Lower bounds from smaller clusters, for charges (−1, −1, +2, −1) of masses (10, 10, 1, 1)

Four point charges move in continuous three-dimensional space, with H = Σ pᵢ²/2mᵢ + Σᵢ<ⱼ qᵢqⱼ/rᵢⱼ and ħ = 1. Particles 1 to 4 have charges −1, −1, +2, −1 and masses 10, 10, 1, 1. E is the bottom of the spectrum, at zero total momentum, with identical particles symmetric in space. Labels such as 13 name groups of particles. Bound E by splitting H.

Bounds are rounded outwards (lower ones down, upper ones up). Gaps, and percentages of them, come from the printed numbers.

If H is split into pieces, E is at least the sum of their ground energies. An attraction −g/r with kinetic energy νk²/2, where the momentum k is conjugate to the separation, has the ground energy −g²/(2ν). An isolated pair has ν = 1/mᵢ + 1/mⱼ:
attracting pairs | g | ν | energy alone
13, 23 | 2 | 1.1 | −20/11
34 | 2 | 2 | −1

Drop the repulsions (12, 14, 24) and divide each particle's kinetic energy equally among its attractions. Rounded down, the pairs get ν₁₃ = ν₂₃ = 13/30; ν₃₄ = 4/3, so E ≥ −½[2 × 4/(13/30) + 4/(4/3)] ≥ −10.731. Better, particle 3 gives 0.5 to 13 and 0.5 to 23. Then ν₁₃ = ν₂₃ = 0.6; ν₃₄ = 1, and E ≥ −½[2 × 4/0.6 + 4/1] ≥ −8.667.

At zero total momentum p₁ can be eliminated, and any combination Σcₙpₙ with cⱼ − cᵢ = 1 (and c₁ = 0) is conjugate to the separation of i and j. A semidefinite program picks
k₁₃ = 0.36p₂ + p₃ + 0.39p₄, ν₁₃ = 0.749
k₂₃ = −0.36p₂ + 0.64p₃ + 0.02p₄, ν₂₃ = 0.749
k₃₄ = −0.17p₃ + 0.83p₄, ν₃₄ = 1.424
To three decimals, Σνk² is 0.194p₂² + 1.097p₃² + 1.095p₄² + 0.194p₂·p₃ + 0.2p₂·p₄ + 0.202p₃·p₄, and twice the kinetic energy is 0.2p₂² + 1.1p₃² + 1.1p₄² + 0.2p₂·p₃ + 0.2p₂·p₄ + 0.2p₃·p₄. Unrounded, the latter minus the former is positive semidefinite. So E ≥ −½[2 × 4/0.749 + 4/1.424] ≥ −6.745.

A triple can also keep part of a repulsion. Each takes a positive part of the kinetic form, which fixes its three ν (rounded here, with their shares of the isolated values; the rest of each is spent in triples that lack that pair). Its energy is at least inf (hφ)/φ for its Hamiltonian h and any φ > 0 (Barta). Here log φ is a polynomial of 255 terms in compactified distances, and Bernstein expansions verify the infimum. With optimized shares:
123: potential −1.48/r₁₃ − 1.48/r₂₃ + 1/r₁₂, with ν₁₃ = 0.7847 (71%), ν₂₃ = 0.7847 (71%), ν₁₂ = 0.0686 (34%). Its pair 13 alone would have −1.396, and the triple is above −2.0498.
134 (and likewise 234): potential −0.52/r₁₃ − 1/r₃₄ + 1/r₁₄, with ν₁₃ = 0.2540 (23%), ν₃₄ = 0.9393 (47%), ν₁₄ = 0.2623 (24%). Its pair 34 alone would have −0.5323, and the triple is above −0.5358.
So E ≥ −2.0498 − 2 × 0.5358 ≥ −3.122.

From above, the separately calculated fragments 123 + 4 give E ≤ −3.002, which 200 correlated Gaussians don't improve. Relative to that energy:
pieces | E ≥ | gap | seconds
pairs, equal shares | −10.731 | 257% | –
pairs, tuned shares | −8.667 | 189% | –
pairs, mixed momenta | −6.745 | 125% | 0.02
triples | −3.122 | 4.0% | 43
Thus −3.122 ≤ E ≤ −3.002, from the row for triples. Triples close 97% of the gap that pairs leave.

The rest is uncertified. The triples' own trial energies add up to −3.111, so up to about 9.2% of their gap comes from bounding them, and the rest from the splitting. With the repulsions dropped, the best triples would give about −6.48. The last column is the loss, relative to |E|, of the best splitting without that triple and its copies.
triple | loss without it
123 | 67%
134 (×2) | 46%